A ground-state bootstrap for a spin-½ chain with YXY, XZ, ZX and Z terms

Each site n ∈ ℤ has a spin ½, with Pauli matrices Xₙ, Yₙ, Zₙ, and

H = Σₙ [−YₙXₙ₊₁Yₙ₊₂ + 0.5 (XₙZₙ₊₁ + ZₙXₙ₊₁) + 2 Zₙ].

Without a trial state, bound ⟨XₙZₙ₊₁⟩ and the energy per site, e, in every translation-invariant ground state.

Bounds are rounded outwards (lower ones down, upper ones up). Widths and percentages come from the printed bounds.

A ground state is stationary and no local operator A can lower its energy, so ⟨[H, A]⟩ = 0 and ⟨A†[H, A]⟩ ≥ 0. Here

[H, Xₙ] = 2i(2Yₙ + 0.5Xₙ₋₁Yₙ + 0.5YₙXₙ₊₁ + Yₙ₋₂Xₙ₋₁Zₙ + ZₙXₙ₊₁Yₙ₊₂),
[H, Yₙ] = 2i(−2Xₙ − 0.5Xₙ₋₁Xₙ + 0.5Zₙ₋₁Zₙ − 0.5XₙXₙ₊₁ + 0.5ZₙZₙ₊₁ − Yₙ₋₁ZₙYₙ₊₁),
[H, Zₙ] = 2i(−0.5Zₙ₋₁Yₙ − 0.5YₙZₙ₊₁ − Yₙ₋₂Xₙ₋₁Xₙ + Yₙ₋₁YₙYₙ₊₁ − XₙXₙ₊₁Yₙ₊₂).

A semidefinite program over locally translation-invariant density matrices on four spins gives only ⟨XₙZₙ₊₁⟩ ≥ −0.708. Each line adds one equation, or the real part of one inequality, rescaled and with its strings translated to the origin. It was picked for its gain and brevity, from up to 12 violated ones tried at that step. Its value at the previous optimum and the program's new bound follow.
- A = Y₁Z₂: ⟨Z₁ − 4X₁Z₂ + 2Y₁Y₂ − X₁X₂Z₃ − Y₁Y₂Z₃ + Z₁Z₂Z₃ − 2Y₁X₂X₃Y₄⟩ = 0 (was 2.83), and now ⟨XₙZₙ₊₁⟩ ≥ −0.556.
- A = 2X₂ − 2iY₂ − Z₁X₂: ⟨8X₁ + 10Z₁ + 6X₁Z₂ + 7Z₁X₂ − 8Z₁Z₂ − 2Z₁X₃ + 4X₁Y₂Y₃ − 15Y₁X₂Y₃ − 2Z₁Z₂X₃ + 4Z₁Y₂X₃Y₄⟩ ≤ −16 (was 2.46), and now ⟨XₙZₙ₊₁⟩ ≥ −0.436.
- A = X₁ − iY₁: ⟨4X₁ + 8Z₁ + 3X₁Z₂ + 3Z₁X₂ − 6Y₁X₂Y₃⟩ ≤ −8 (was −7.41), and now ⟨XₙZₙ₊₁⟩ ≥ −0.420.
- A = Y₁: ⟨2X₁ + X₁X₂ − Z₁Z₂ + Y₁Z₂Y₃⟩ = 0 (was 0.43), and now ⟨XₙZₙ₊₁⟩ ≥ −0.404.

Starting afresh from ⟨XₙZₙ₊₁⟩ ≤ 0.708:
- A = X₁ − iY₁ − Z₁Z₂: ⟨4X₁ + 9Z₁ + 9X₁Z₂ + 5Z₁X₂ + 2Z₁Z₃ + X₁X₂Z₃ − 10Y₁X₂Y₃ − Y₁Y₂Z₃ + Z₁Z₂Z₃ − 2Y₁X₂X₃Y₄⟩ ≤ −10 (was 6.36), and now ⟨XₙZₙ₊₁⟩ ≤ 0.267.
- A = Y₁Z₂: ⟨Z₁ − 4X₁Z₂ + 2Y₁Y₂ − X₁X₂Z₃ − Y₁Y₂Z₃ + Z₁Z₂Z₃ − 2Y₁X₂X₃Y₄⟩ = 0 (was −2.03), and now ⟨XₙZₙ₊₁⟩ ≤ 0.159.
- A = 2X₁ − 2iY₁ − Z₁Z₂: ⟨8X₁ + 17Z₁ + 11X₁Z₂ + 7Z₁X₂ + 2Z₁Z₃ + X₁X₂Z₃ − 14Y₁X₂Y₃ − Y₁Y₂Z₃ + Z₁Z₂Z₃ − 2Y₁X₂X₃Y₄⟩ ≤ −18 (was −15.24), and now ⟨XₙZₙ₊₁⟩ ≤ 0.034.
- A = Y₁Y₂Y₃: ⟨2Z₁ + 4X₁Y₂Y₃ + 4Y₁X₂Y₃ + 4Y₁Y₂X₃ + 2Y₁Z₂Y₄ + 2Y₁Z₃Y₄ + X₁X₂Y₃Y₄ + Y₁Y₂X₃X₄ − Y₁Y₂Z₃Z₄ − Z₁Z₂Y₃Y₄⟩ = 0 (was 2.44), and now ⟨XₙZₙ₊₁⟩ ≤ −0.024.

Starting afresh from e ≤ 2.346:
- A = Y₁X₂ − 3iY₁Y₂: ⟨6X₁ + 80Z₁ + 19X₁Z₂ + 21Z₁X₂ + 24Z₁Z₂ + 6X₁Z₂Z₃ − 38Y₁X₂Y₃ + 6Z₁X₂Z₃⟩ ≤ −24 (was 118.04), and now e ≤ 0.011.
- A = 2X₂ − 2iY₂ + iZ₁Y₂: ⟨12X₁ + 20Z₁ + 13X₁Z₂ + 15Z₁X₂ − 16Z₁Z₂ − 4Z₁X₃ − 28Y₁X₂Y₃ + 8Y₁Y₂X₃ − 4Z₁X₂Z₃ − 4Z₁Z₂X₃⟩ ≤ −32 (was 14.58), and now e ≤ −0.788.
- A = Y₁: ⟨2X₁ + X₁X₂ − Z₁Z₂ + Y₁Z₂Y₃⟩ = 0 (was −0.92), and now e ≤ −0.994.

The state may be averaged over complex conjugation and over the Pauli strings that commute with H, which settles many equations. With the remaining ones that fit the window (for single strings A within it), and the inequalities of all A on k adjacent spins, the bounds are as follows. Widths are those of e, relative to the estimate |e| ≈ 2.28481 from the trial state below.

spins | k | equations | ⟨XₙZₙ₊₁⟩ | e | width / |e| | time
3 | 1 | 1 | −0.629 to 0.135 | −2.434 to −1.059 | 60% | 0.07 s
4 | 2 | 6 | −0.368 to −0.231 | −2.302 to −2.025 | 12% | 0.1 s
5 | 3 | 28 | −0.352 to −0.320 | −2.296 to −2.234 | 2.7% | 1 s
6 | 3 | 120 | −0.349 to −0.335 | −2.289 to −2.248 | 1.8% | 27 s

A matrix-product state of bond dimension 16 has ⟨XₙZₙ₊₁⟩ = −0.3476 and proves e ≤ −2.28481. On five spins:

conditions | ⟨XₙZₙ₊₁⟩
equations only | −0.370 to 0.437
equations, k = 1 | −0.359 to −0.155
equations, k = 2 | −0.356 to −0.266
equations, k = 3 | −0.352 to −0.320
e ≤ −2.28481 only | −0.411 to −0.279
equations, k = 3, e ≤ −2.28481 | −0.352 to −0.338

The interval from commutators, of width 0.032, is 4.1 times narrower than the one from the trial energy, of width 0.132. On five spins positivity alone gives e ≥ −2.296, and commutators add nothing to these digits. Without a trial state, the best bounds are −0.349 ≤ ⟨XₙZₙ₊₁⟩ ≤ −0.335 and −2.289 ≤ e ≤ −2.248. They come from the first table's row for six spins. The programs' certificates are not printed.